The 5fσ level of FO¹⁶⁺ at R = 0.5 bohr

An electron in ℝ³ has H = −½Δ − 9/r_A − 8/r_B in atomic units, with A and B fixed 0.5 apart. In ξ = (r_A+r_B)/0.5 and η = (r_B−r_A)/0.5, 5fσ has axial angular momentum m = 0, one node in ξ and 3 nodes in η. We enclose the 5fσ eigenvalue E.

Bounds are rounded outwards (lower ones down, upper ones up). Gaps and percentages come from the printed numbers, unless stated otherwise.

At R = 0 the level is the 5f state of charge 17, at −289/50. 2sσ, 3pσ, 4dσ and 5fσ never cross, so at large R they end at −81/8 (n = 2 on A), −8 (n = 2 on B), −9/2 (n = 3 on A) and −32/9 (n = 3 on B), 5fσ with parabolic numbers n₁ = 1, n₂ = 1. The united-atom series −289/50 − (4624/4375)R² estimates −6.044, without proof.

With E = −8p², 2r_Ar_B(H−E) splits into
X = −∂(ξ²−1)∂ + p²(ξ²−1) − 8.5ξ on ξ > 1 and Y = −∂(1−η²)∂ + p²(1−η²) − 0.5η on |η| < 1.
Let α be X's second eigenvalue, and β Y's fourth. Both grow with p, and they cancel at the p of 5fσ. So any p and λ with α ≥ λ ≥ −β prove E ≥ −8p², and the reverse inequalities prove the reverse.

For a lower bound take p = 0.875 and λ = −12.35, and put ν = 8.5/2p = 34/7 and x = 1.75(ξ−1). Expand in Laguerre functions, f = e^(−x/2) Σ cₖLₖ(x). X is the diagonal 3.5(k+1/2) − ν(ν−1) − 8.5, plus D†D with D = x d/dx + x/2 − 27/7. D†D is a sum of squares that link neighbouring k. Dropping the squares that reach k ≥ 5 can only lower X + 12.35. It leaves a diagonal tail ≥ 4.36 and this form, exact in the proof and rounded here:
−13.13c₀² − 9.635c₁² − 6.135c₂² − 2.635c₃² + 0.8653c₄² + (3.857c₀ + c₁)² + (2.857c₁ + 2c₂)² + (1.857c₂ + 3c₃)² + (0.8571c₃ + 4c₄)².
Gaussian elimination, here and below on the exact form, gives the pivots 1.74 (c₀), −9.01 (c₁), 4.94 (c₂), 0.816 (c₃), 2.45 (c₄). Each negative one counts an eigenvalue under λ, and with one negative pivot, α ≥ −12.35.

On series Σ (2l+1)uₗPₗ(η) of Legendre polynomials, Y − 12.35 has the form Σ [(2l+1)(l²+l−12.85)uₗ² + 0.5(l+1)(uₗ−uₗ₊₁)² + 0.765625(l+1)(l+2)(uₗ−uₗ₊₂)²/(2l+3)]. Dropping the squares that reach l ≥ 7 leaves a tail ≥ 43.15 and this symmetric 7×7 band matrix:
l | diagonal | to l+1 | to l+2 | pivot
0 | −11.84 | −0.5 | −0.5104 | −11.8
1 | −30.13 | −1 | −0.9188 | −30.1
2 | −29.93 | −1.5 | −1.313 | −29.9
3 | 0.1701 | −2 | −1.701 | 0.271
4 | 72.25 | −2.5 | −2.088 | 58.5
5 | 195.9 | −3 | – | 181
6 | 384.0 | – | – | 384
With 3 negative pivots, β ≥ 12.35 and E ≥ −8(0.875)² ≥ −6.125.

For an upper bound keep every square, but set the coefficients with k ≥ 5 or l ≥ 7 to zero, which can only raise α and β. At p = 0.87, λ = −12.4 and ν = 425/87, X + 12.4 gives
−13.34c₀² − 9.859c₁² − 6.379c₂² − 2.899c₃² + 0.5813c₄² + (3.885c₀ + c₁)² + (2.885c₁ + 2c₂)² + (1.885c₂ + 3c₃)² + (0.8851c₃ + 4c₄)² + (−0.1149c₄)²,
with pivots 1.75 (c₀), −9.14 (c₁), 4.82 (c₂), 0.248 (c₃), −33.9 (c₄), so α < −12.4. Y − 12.4 gives Σ [(2l+1)(l²+l−12.9)uₗ² + 0.5(l+1)(uₗ−uₗ₊₁)² + 0.7569(l+1)(l+2)(uₗ−uₗ₊₂)²/(2l+3)]:
l | diagonal | to l+1 | to l+2 | pivot
0 | −11.90 | −0.5 | −0.5046 | −11.9
1 | −30.29 | −1 | −0.9083 | −30.3
2 | −30.20 | −1.5 | −1.298 | −30.1
3 | −0.2097 | −2 | −1.682 | −0.111
4 | 71.76 | −2.5 | −2.064 | 106
5 | 197.7 | −3 | – | 216
6 | 389.7 | – | – | 390
With 4 negative pivots, β < 12.4 and E < −6.055.

Keeping N Laguerre and L Legendre terms, and tuning p, gives these bounds on E. The spreads are the distances between the two bounds on α, and on β, at the true p.
N | L | α spread | β spread | lower | upper | gap/(−E) | time
0 | 0 | – | – | −10.7 | none | – | 5 ms
3 | 5 | 4 | 0.2 | −6.83 | −5.00 | 30% | 7 ms
4 | 5 | 0.1 | 0.2 | −6.22 | −6.04 | 2.9% | 8 ms
5 | 7 | 0.0001 | 3×10⁻⁵ | −6.103873 | −6.103801 | 0.0012% | 6 ms
6 | 9 | 5×10⁻⁶ | 5×10⁻¹⁰ | −6.1038524 | −6.1038502 | 3.6×10⁻⁵% | 6 ms
8 | 9 | 5×10⁻⁸ | 5×10⁻¹⁰ | −6.103851952 | −6.103851931 | 3.4×10⁻⁷% | 7 ms
The first row, with no squares, solves 6p + 4.25/p − 18.0625/p² = −3. With long cuts but one whole group of squares omitted, the bound is −9.90 without D†D (62% too low), −6.33 without 0.5(1−η) (3.7% too low) and −6.27 without p²(1−η²) (2.7% too low). The estimate −6.044 was 0.98% too high.

Uncertified, the eigenfunctions of X and Y for 5fσ have ⟨ξ⟩ = 3.701, ⟨ξ²⟩ = 19.86, ⟨η⟩ = −0.011 and ⟨η²⟩ = 0.506. So ⟨1/r_A⟩ = 4(3.701 − 0.011)/(19.86 − 0.506) = 0.763, ⟨1/r_B⟩ = 4(3.701 + 0.011)/(19.86 − 0.506) = 0.767. Their unrounded values give ⟨−½Δ⟩ = 6.90 and, by the virial theorem, dE/dR = −1.6.

Stretching FO¹⁶⁺ in 5fσ, cuts that reach a gap of 0.01% before rounding give:
R | p | N | L | E
0.25 | 0.43 | 7 | 6 | [−5.8490, −5.8489]
0.5 | 0.87 | 5 | 6 | [−6.1040, −6.1038]
0.8 | 1.5 | 5 | 7 | [−6.8352, −6.8347]
1.2 | 2.3 | 4 | 8 | [−7.5455, −7.5450]
2 | 3.8 | 4 | 9 | [−7.3537, −7.3531]
4 | 6.8 | 4 | 11 | [−5.7959, −5.7953]
At R = 1.2 the level is below both its limits, so neither −289/50 nor −32/9 bounds it from below.